Closing an energy window from both sides: two C–C σ bonds and one C–H σ bond of the anion C[CH-]C with the three bonds at C2 in one plane

The anion C₃H₇⁻ (SMILES C[CH-]C, with its heavy atoms numbered from the left), with the three bonds at C2 in one plane. Bond lengths in Å: C1–C2, C2–C3 1.53; C2–H7 1.14. We keep 6 electrons in 6 localized RHF/def2-SVP orbitals, and freeze the other 20. Filled in the mean field: 1 = σ(C1–C2), 2 = σ(C2–C3), 3 = σ(C2–H7). Empty: 4 = σ*(C2–H7), 5 = σ*(C1–C2), 6 = σ*(C2–C3).

H = Σ h_pq E_pq + ½ Σ (pq|rs)(E_pq E_rs − δ_qr E_ps), where E_pq = a_p†a_q + b_p†b_q, and a and b annihilate up and down electrons. Our bounds are for this finite model, defined by these rounded integrals, with h_pq = h_qp, (pq|rs) = (qp|rs) = (rs|pq) and all others zero. Repulsion integrals under 15 were replaced by their mean field. All energies are in millihartree.
h11 = −2581, h22 = −2581, h33 = −2470, h44 = −1745, h55 = −1729, h66 = −1729, h12 = −108, h13 = −122, h14 = −14, h15 = 344, h16 = −17, h23 = −122, h24 = −14, h25 = 17, h26 = −344, h34 = −357, h35 = 20, h36 = −20, h45 = −38, h46 = 38, h56 = −27
(11|11) = 686, (11|22) = 365, (11|33) = 364, (11|44) = 400, (11|55) = 629, (11|66) = 397, (22|22) = 686, (22|33) = 364, (22|44) = 400, (22|55) = 397, (22|66) = 629, (33|33) = 657, (33|44) = 620, (33|55) = 395, (33|66) = 395, (44|44) = 638, (44|55) = 437, (44|66) = 437, (55|55) = 635, (55|66) = 434, (66|66) = 635
(14|14) = 18, (15|15) = 148, (16|16) = 17, (24|24) = 18, (25|25) = 17, (26|26) = 148, (34|34) = 150, (35|35) = 19, (36|36) = 19, (45|45) = 26, (46|46) = 26, (56|56) = 26
(11|24) = −24, (11|25) = −31, (11|26) = 87, (11|34) = 89, (11|35) = −34, (11|36) = −23, (11|46) = −46, (22|14) = −24, (22|15) = −87, (22|16) = 31, (22|34) = 89, (22|35) = 23, (22|36) = 34, (22|45) = 46, (33|13) = 15, (33|14) = 31, (33|15) = −85, (33|16) = −23, (33|23) = 15, (33|24) = 31, (33|25) = 23, (33|26) = 85, (33|56) = 45, (44|14) = 23, (44|15) = −104, (44|16) = −15, (44|24) = 23, (44|25) = 15, (44|26) = 104, (44|34) = 21, (44|56) = 38, (55|15) = −20, (55|24) = −16, (55|25) = −23, (55|26) = 103, (55|34) = 105, (55|35) = −25, (55|36) = −15, (55|46) = −40, (66|14) = −16, (66|15) = −103, (66|16) = 23, (66|26) = 20, (66|34) = 105, (66|35) = 15, (66|36) = 25, (66|45) = 40
(14|45) = −18, (15|26) = −38, (15|34) = −39, (16|56) = −17, (24|46) = 18, (25|56) = 17, (26|34) = 39, (35|36) = 15, (35|45) = 17, (36|46) = 17

We want a narrow window on the energy E of the lowest singlet. Is the lower bound or the trial state more at fault? The variational 2-RDM (two-electron reduced density matrix) lower bound, or bootstrap, is a semidefinite program. Its unknowns are the one- and two-body moments (expectation values), and it minimizes ⟨H⟩ under conditions that the true state meets. The moments that it finds, the minimizer, need not be those of any state. They can be taken real, and averaged over spin rotations. We start with the sum rules ⟨N⟩ = 6, ⟨E_pq N⟩ = 6⟨E_pq⟩ and ⟨S²⟩ = 0, and with ⟨O†O⟩ ≥ 0 for every O that removes two electrons (the P condition), adds two (Q) or moves one (G). At each step we try further conditions, going on to larger ones, up to a limit, if none gains much. We shortlist them by their results, and from that list keep the cheapest that gains at least three quarters as much as the best. We then try some larger trial states, and take the smallest that would gain more than that condition did. As if full CI were out of reach, we allow at most 148 coefficients.

For orbital 1, say, α1 = a1†a1, β1 = b1†b1, α1′ = 1 − α1, n1 = E11, m1 = 2 − n1, S1 is its spin, and z1, s1 and d1 project on zero, single and double occupation. A configuration lists the number of electrons in each orbital. The upper bound comes from a cheap configuration-interaction (CI) trial state, here CI in the configurations 222000, 220200, 022020, 202002, 121110 and 211101, at −8903.730. Its main configurations, with their weights rounded down, are 222000 97.9%, 220200 0.72%, 022020 0.59%, 202002 0.59%, 121110 0.09%, 211101 0.09%. We start from the minimizer's likeliest configuration, and add others, now and later, in order of their gains in perturbation theory. Numbers are computed in floating point unless they are called proved. Proved bounds are rounded outwards. Unproved energies and gains can be off by 1 in their last digit, as we round them so that they add up. Working uses the printed numbers, an expectation value given without working uses the unrounded moments, and a 0 may be a small number rounded.

Step 1. P, Q and G give −8910.305, which leaves a gap of 6.575. We show a few of the moments, rounded, in units of 10⁻⁴. We mostly pick ones that differ a lot from the trial state's, or that a test below depends on.
moment | meaning | trial state | minimizer
z3 | σ(C2–H7) empty | 72 | 96
m1n6 | holes in σ(C1–C2) times electrons in σ*(C2–C3) | 0 | 67
m2n5 | holes in σ(C2–C3) times electrons in σ*(C1–C2) | 0 | 67
n5n6 | electrons in σ*(C1–C2) times electrons in σ*(C2–C3) | 0 | 66
E31² | a pair from σ(C1–C2) to σ(C2–H7) | 0 | 64
E43² | a pair from σ(C2–H7) to σ*(C2–H7) | −1684 | −1812
E51E62 | electrons from σ(C1–C2) to σ*(C1–C2) and from σ(C2–C3) to σ*(C2–C3) | 0 | 599
Against the trial state, the minimizer changes the terms of H that move no electrons by +9.25. Among the others, it saves most on moving two electrons from σ(C1–C2) and σ(C2–C3) to σ*(C1–C2) and σ*(C2–C3) (−4.55), then a pair from σ(C2–H7) to σ*(C2–H7) (−1.91).
With K = n4 + n5 + n6 electrons excited, ⟨K(K − 1)⟩/⟨K⟩ would be 1 for double excitations alone. It is 1.00 in the trial state and 1.71 in the minimizer, whose excitations come in larger bunches.

Erdahl's T1 condition is ⟨O†O + OO†⟩ ≥ 0 for any sum O of products of three annihilators. The three-body terms cancel. T2 is like T1, but for products of a creator followed by two annihilators. The negative eigenvalues of the whole T1 matrix, over spin orbitals, add up to −699 in those units, with most weight on products of the orbitals 156 (6%), 256 (6%), 345 (6%) and 346 (6%). Those of T2 add up to −3584, led by 5†34 (3%), 6†34 (3%), 4†15 (3%) and 4†26 (3%).

To find the numbered tests, we scan thousands of simple inequalities at the minimizer, and pick a few that it breaks, favouring short ones with a large estimated gain.

(1) This tests the amplitude for moving two electrons from σ(C1–C2) and σ*(C2–H7) to σ(C2–H7) and σ*(C1–C2) with the T2 operators u = a1†a3a4, v = b3†a3b5 and w = b3†b1a4, writing (u,v) for ⟨u†v + vu†⟩.
(u,u) = ⟨α1′α3α4 + α1α3′α4′⟩ = ⟨α3′ − α1′α3′ + α1′α4 − α3′α4⟩ = 101 − 19 + 19 − 99 = 2
(v,v) = ⟨α3β3′β5 + α3′β3β5′⟩ = ⟨α3′ − α3′β3′ − α3′β5 + β3′β5⟩ = 101 − 96 − 18 + 20 = 7
(w,w) = ⟨β1β3′α4 + β1′β3α4′⟩ = ⟨β1′ − β1′β3′ − β1′α4 + β3′α4⟩ = 79 − 19 − 17 + 93 = 136
(u,v) = ⟨a1†b5†b3a4⟩ = 2
(u,w) = ⟨a3†b3†b1a1⟩ = 32
(v,w) = ⟨−a3†b5†b1a4⟩ = 35
For O = 2u + 2v − w, (O,O) = 4(2) + 4(7) + 136 + 8(2) − 4(32) − 4(35) = −80, which is impossible. The trial state gives 70. Mixing in 80/150 ≈ 53% of the trial state would repair it, so alone it can close at most that much of the gap.

T2′ extends T2 by letting each of its two squares add its own single annihilators, on any of the same orbitals, to O. Braces limit O to some orbitals. Three sets in braces give the orbitals for each of O's three factors. Doublet or quartet limits O to that spin. We can ask that a few orbitals have a positive reduced density matrix, with only the electron numbers and spins that the other orbitals can complete. Its higher moments are new unknowns, shared with any other condition on those orbitals.
A condition's cost is its number of Lagrange multipliers: one for an equation or inequality, and r(r + 1)/2 for each spin block with r rows, which makes 2034 for P, Q and G. Its least eigenvalue is that of its matrix at the current minimizer, in the moments' units, with a row for each distinct product of operators. Its gain is the rise in the bound when we add it and solve again. A density matrix has a row for each allowed state. Higher moments are chosen to make the least eigenvalue as large as possible, even where kept conditions share them.
To search for good orbitals for a type of condition, we estimate the gains of many choices, solve with up to three of the most promising, and list the best. Other candidates may just take the orbitals of a numbered test. In all we solve with 11 conditions, and list 6.
condition | cost | least eigenvalue | gain
(1) alone | 1 | – | 0.071
T2′ on {2,6} | 81 | −0.26 | 0.002
T2 on {1,3}†{1,3}{4,5} | 172 | −13 | 0.155
T1 on {3,4,5,6} | 220 | −18 | 0.762
quartet T2 on {1,3,4,6}†{1,4,5}{3,4,5} | 300 | −14 | 0.817
density matrices of {1,2,6}, {1,5,6} and {2,5,6} | 315 | −1.0 | 0.524
We keep T1 on {3,4,5,6}, and the gap falls to 5.813.

We can also lower the upper bound. The trial state has 8 coefficients, one for each spin-adapted configuration, and we try some with more.
trial state | coefficients | fall in energy
the same CI with 112011, 220011, 020220 and 200202 added | 13 | 2.231
the same CI with 112011, 220011, 020220, 200202, 002022, 220020, 220002, 211200 and 121200 added | 18 | 2.840
CI with a fixed number of electrons in each group of orbitals (2 in {1,5}, 2 in {2,6}, 2 in {3,4}) | 37 | 2.386
multireference CISD (up to two electrons moved from 222000 or 220200) | 85 | 3.543
We move to the same CI with 112011, 220011, 020220 and 200202 added, at −8905.961, and the gap falls to 3.582.

Step 2.
moment | meaning | trial state | minimizer
d4 | σ*(C2–H7) doubly occupied | 76 | 91
m1m2 | holes in σ(C1–C2) times holes in σ(C2–C3) | 8 | 72
m1n6 | holes in σ(C1–C2) times electrons in σ*(C2–C3) | 8 | 67
E21² | a pair from σ(C1–C2) to σ(C2–C3) | 0 | 63
E51² | a pair from σ(C1–C2) to σ*(C1–C2) | −1521 | −1607
⟨K(K − 1)⟩/⟨K⟩ is 1.63, against 1.02 in the trial state.

The negative eigenvalues of T1 add up to −590, led by 345 (6%), 346 (6%), 145 (6%) and 246 (6%). Those of T2 add up to −2868, led by 1†26 (3%), 2†15 (3%), 5†26 (3%) and 6†15 (3%).

(2) This tests the amplitude for moving a pair from σ(C1–C2) to σ(C2–C3) with the T2 operators u = a1†a2a6, v = b2†b1a6 and w = a1†a2a3.
(u,u) = ⟨α1′α2α6 + α1α2′α6′⟩ = ⟨α2′ − α1′α2′ + α1′α6 − α2′α6⟩ = 78 − 19 + 17 − 76 = 0
(v,v) = ⟨β1β2′α6 + β1′β2α6′⟩ = ⟨β1′ − β1′β2′ − β1′α6 + β2′α6⟩ = 78 − 19 − 16 + 69 = 112
(w,w) = ⟨α1′α2α3 + α1α2′α3′⟩ = ⟨α1′ − α1′α2′ − α1′α3′ + α2′α3′⟩ = 78 − 19 − 16 + 16 = 59
(u,v) = ⟨a2†b2†b1a1⟩ = 31
(u,w) = ⟨a6†a3α1′ − a6†a3α2′⟩ = −9 − 1 = −10
(v,w) = 0
For O = 8u − 2v + w, (O,O) = 64(0) + 4(112) + 59 − 32(31) + 16(−10) − 4(0) = −645, which is impossible. The trial state gives 552.

(3) The spin of σ*(C2–H7) can't pair fully with σ(C1–C2), σ(C2–C3) and σ(C2–H7) at once. They have spin j ≤ 3/2, and its product with a spin ½ is at least −(j + 1)/2. So S4·(S1 + S2 + S3) ≥ −(5/4) s4.
⟨(5/4) s4 + S1·S4 + S2·S4 + S3·S4⟩ = (5/4)(16) + (−6) + (−6) + (−12) = −4, which is impossible. The trial state gives 9. So alone it can close at most 4/13 ≈ 31% of the gap.

We solve with 16 conditions, and list 8.
condition | cost | least eigenvalue | gain
(3) alone | 1 | – | 0.008
(2) with any coefficients | 6 | −8.7 | 0.152
density matrix of {1,2,5} | 105 | −1.0 | 0.273
T2 on {1,2}†{1,2}{3,6} | 172 | −9.3 | 0.166
T1 on {1,2,5,6} | 220 | −10 | 0.389
quartet T2 on {1,3,4,6}†{1,4,5}{3,4,5} | 300 | −12 | 0.322
quartet T2 on {1,2,4,5,6}†{1,5,6}{2,5,6} | 465 | −12 | 0.684
T2′ on {1,2,5} | 606 | −11 | 0.233
We keep quartet T2 on {1,2,4,5,6}†{1,5,6}{2,5,6}, and the gap falls to 2.898.

trial state | coefficients | fall in energy
the same CI with 002022, 220020 and 220002 added | 16 | 0.407
multireference CISD (up to two electrons moved from 222000 or 220200) | 85 | 1.312
CI with at most two singly occupied orbitals | 110 | −3.993
multireference CISD (up to two electrons moved from 222000, 220200 or 022020) | 112 | 1.541
We move to multireference CISD (up to two electrons moved from 222000 or 220200), at −8907.273, and the gap falls to 1.586.

Step 3. The unit is now 10⁻⁵.
moment | meaning | trial state | minimizer
d4 | σ*(C2–H7) doubly occupied | 813 | 908
m1m2 | holes in σ(C1–C2) times holes in σ(C2–C3) | 86 | 407
n5n6 | electrons in σ*(C1–C2) times electrons in σ*(C2–C3) | 89 | 415
E51² | a pair from σ(C1–C2) to σ*(C1–C2) | −15391 | −15892
E41E13 | electrons from σ(C1–C2) to σ*(C2–H7) and from σ(C2–H7) to σ(C1–C2) | −8 | 90
Against the trial state, the minimizer changes the terms of H that move no electrons by +3.72. Among the others, it saves most on moving a pair from σ(C1–C2) to σ*(C1–C2) (−0.74), then a pair from σ(C2–C3) to σ*(C2–C3) (−0.74), then a pair from σ(C2–H7) to σ*(C2–H7) (−0.69).
⟨K(K − 1)⟩/⟨K⟩ is 1.38, against 1.02 in the trial state.

The negative eigenvalues of T1 add up to −3425, led by 345 (8%), 346 (8%), 145 (8%) and 246 (8%). Those of T2 add up to −14923, led by 1†34 (3%), 2†34 (3%), 3†15 (3%) and 3†26 (3%).

(4) This tests the amplitude for moving an electron from σ(C2–H7) to σ*(C2–H7) with the T2 operators u = b4†a3a4, v = b1†a1a4 and w = b2†a2a4.
(u,u) = ⟨α3α4β4′ + α3′α4′β4⟩ = ⟨α4 − α3′α4 + α3′β4 − α4β4⟩ = 996 − 957 + 876 − 908 = 7
(v,v) = ⟨α1β1′α4 + α1′β1α4′⟩ = ⟨α1′ − α1′β1′ − α1′α4 + β1′α4⟩ = 765 − 667 − 135 + 111 = 74
(w,w) = ⟨α2β2′α4 + α2′β2α4′⟩ = ⟨α2′ − α2′β2′ − α2′α4 + β2′α4⟩ = 765 − 667 − 135 + 111 = 74
(u,v) = ⟨−a1†b4†b1a3⟩ = −32
(u,w) = ⟨−a2†b4†b2a3⟩ = −32
(v,w) = ⟨−a1†b2†b1a2⟩ = −3
For O = 3u + v + w, (O,O) = 9(7) + 74 + 74 + 6(−32) + 6(−32) + 2(−3) = −179, which is impossible. The trial state gives 197. So alone it can close at most 179/376 ≈ 48% of the gap.

We solve with 20 conditions, and list 9. From a long list like this one we also drop some at random, but never the best of all.
condition | cost | least eigenvalue | gain
(4) alone | 1 | – | 0.019
(4) with any coefficients | 6 | −17 | 0.020
density matrix of {1,3,5} | 105 | −3.2 | 0.058
T1 on {1,2,5,6} | 220 | −6.7 | 0.004
T2′ on {1,3,5} | 606 | −32 | 0.035
density matrix of {1,2,3,4} | 860 | −3.4 | 0.335
T1 on {1,2,3,4,5} | 875 | −107 | 0.337
density matrices of {1,2,3,4} and {1,2,3,6} | 1720 | −4.1 | 0.524
quartet T2 on {1,2,3,4,5,6}†{1,4,5,6}{3,4,5,6} | 1830 | −111 | 0.574
The last addition has cut the gain of T1 on {1,2,5,6} from 0.389 to 0.004. We keep the density matrices of {1,2,3,4} and {1,2,3,6}, and the gap falls to 1.062.

trial state | coefficients | fall in energy
the same CI with 002022, 011121 and 101112 added | 90 | 0.262
the same CI with 002022, 011121, 101112, 111111, 021021, 201012, 011220 and 101202 added | 99 | 0.272
multireference CISD (up to two electrons moved from 222000, 220200 or 022020) | 112 | 0.229
CISDT (up to three electrons moved from 222000) | 120 | −0.450
The condition gained more, so the trial state stays.

Step 4.
moment | meaning | trial state | minimizer
d5 | σ*(C1–C2) doubly occupied | 619 | 657
m3n5 | holes in σ(C2–H7) times electrons in σ*(C1–C2) | 164 | 472
n4n5 | electrons in σ*(C2–H7) times electrons in σ*(C1–C2) | 114 | 414
E51² | a pair from σ(C1–C2) to σ*(C1–C2) | −15391 | −15813
E41E54 | electrons from σ(C1–C2) to σ*(C2–H7) and from σ*(C2–H7) to σ*(C1–C2) | −17 | 67
⟨K(K − 1)⟩/⟨K⟩ is 1.27, against 1.02 in the trial state.

The negative eigenvalues of T1 add up to −1427, led by 145 (11%), 135 (10%), 236 (8%) and 156 (8%). Those of T2 add up to −6239, led by 3†15 (5%), 4†15 (5%), 5†34 (4%) and 5†35 (3%).

(5) This tests the amplitude for moving two electrons from σ(C1–C2) and σ*(C2–H7) to σ(C2–H7) and σ*(C1–C2) with the T2 operators u = b5†a1a5, v = b4†a4a5 and w = b3†a1a4.
(u,u) = ⟨α1α5β5′ + α1′α5′β5⟩ = ⟨α5 − α1′α5 + α1′β5 − α5β5⟩ = 749 − 732 + 648 − 657 = 8
(v,v) = ⟨α4β4′α5 + α4′β4α5′⟩ = ⟨β4 − α4β4 + α4α5 − β4α5⟩ = 962 − 868 + 103 − 104 = 93
(w,w) = ⟨α1β3′α4 + α1′β3α4′⟩ = ⟨α1′ − α1′β3′ − α1′α4 + β3′α4⟩ = 747 − 105 − 111 + 846 = 1377
(u,v) = ⟨−a4†b5†b4a1⟩ = −27
(u,w) = ⟨−a4†b5†b3a5⟩ = 5
(v,w) = ⟨a5†b3†b4a1⟩ = −325
For O = 5u + 4v + w, (O,O) = 25(8) + 16(93) + 1377 + 40(−27) + 10(5) + 8(−325) = −565, which is impossible. The trial state gives 714.

We solve with 11 conditions, and list 7.
condition | cost | least eigenvalue | gain
T2′ on {1,3,5} | 606 | −20 | 0.028
density matrix of {1,3,5,6} | 860 | −1.7 | 0.255
density matrix of {1,3,4,5} | 860 | −3.1 | 0.208
quartet T2 on {1,2,3,4,5,6}†{1,4,5,6}{3,4,5,6} | 1830 | −76 | 0.296
T2 on {2,3,4,5,6}†{1,5}{1,3,4,5} | 2155 | −51 | 0.167
T2 on {1,3,4,5} | 2380 | −101 | 0.079
quartet T2 on {1,2,3,5,6}†{1,3,4,5}{2,3,4,5,6} | 2485 | −75 | 0.295
We keep the density matrix of {1,3,5,6}, and the gap falls to 0.807.

trial state | coefficients | fall in energy
the same CI with 002022, 011121 and 101112 added | 90 | 0.262
the same CI with 002022, 011121, 101112, 111111, 021021, 201012, 011220 and 101202 added | 99 | 0.272
multireference CISD (up to two electrons moved from 222000, 220200 or 022020) | 112 | 0.229
We move to the same CI with 002022, 011121 and 101112 added, at −8907.535, and the gap falls to 0.545.

Step 5. The unit is now 10⁻⁴.
moment | meaning | trial state | minimizer
m2n5 | holes in σ(C2–C3) times electrons in σ*(C1–C2) | 13 | 24
m3n5 | holes in σ(C2–H7) times electrons in σ*(C1–C2) | 17 | 27
n5n6 | electrons in σ*(C1–C2) times electrons in σ*(C2–C3) | 11 | 22
E43² | a pair from σ(C2–H7) to σ*(C2–H7) | −1767 | −1786
E51² | a pair from σ(C1–C2) to σ*(C1–C2) | −1563 | −1578
Against the trial state, the minimizer changes the terms of H that move no electrons by +1.46. Among the others, it saves most on moving a pair from σ(C2–H7) to σ*(C2–H7) (−0.29), then a pair from σ(C1–C2) to σ*(C1–C2) (−0.22), then a pair from σ(C2–C3) to σ*(C2–C3) (−0.20).

The negative eigenvalues of T1 add up to −75, led by 145 (10%), 236 (10%), 156 (7%) and 256 (7%). Those of T2 add up to −301, led by 5†34 (5%), 6†34 (5%), 4†26 (4%) and 4†15 (4%).

We solve with 8 conditions, and list 5.
condition | cost | least eigenvalue | gain
density matrices of {1,2,5}, {1,4,5}, {1,4,6} and {2,4,6} | 420 | −0.03 | 0.009
quartet T2 on {1,2,3,4,5,6}†{1,4,5,6}{3,4,5,6} | 1830 | −3.2 | 0.119
all of T1 | 2695 | −5.5 | 0.211
quartet T2 on {2,3,4,5,6}†{1,3,4,5,6}{2,3,4,5,6} | 2850 | −3.9 | 0.182
T2′ on {1,2,3,5} | 2928 | −1.7 | 0.024
We keep all of T1, and the gap falls to 0.334.

trial state | coefficients | fall in energy
the same CI with 000222, 111111, 021021 and 201012 added | 98 | 0.010
the same CI with 000222, 111111, 021021, 201012, 200022, 020022, 011220 and 101202 added | 102 | 0.016
The condition gained more, so the trial state stays.

We stop here, at our limit of five steps.

These five additions cost 5960. Leaving out each addition in turn would lose 0.000, 0.002, 0.037, 0.042 and 0.211. So T1 on {3,4,5,6} could now be dropped. For comparison, with the last trial state, P, Q and G would leave 0.410 with all of T1 at a cost of 2695, or 0.062 with all of T2′ at a cost of 30201.

For the conditions that we kept, the Lagrange multipliers write H as a constant plus terms with nonnegative expectation values (a sum-of-squares certificate, too long to print). Rounding them and the trial state, checking in exact arithmetic and rounding the result outwards proves −8907.870 ≤ E ≤ −8907.534.
Evaluating the certificate in the trial state shows where the remaining gap is, rounded so as to add up: 0.007 in P, 0.014 in Q, 0.183 in G, 0.004 in quartet T2 on {1,2,4,5,6}†{1,5,6}{2,5,6}, 0.027 in the density matrices of {1,2,3,4} and {1,2,3,6}, 0.020 in the density matrix of {1,3,5,6} and 0.079 in all of T1. The other condition has under 0.001. Full CI, which is affordable here, gives −8907.566, so 0.031 of the gap is the trial state's own error.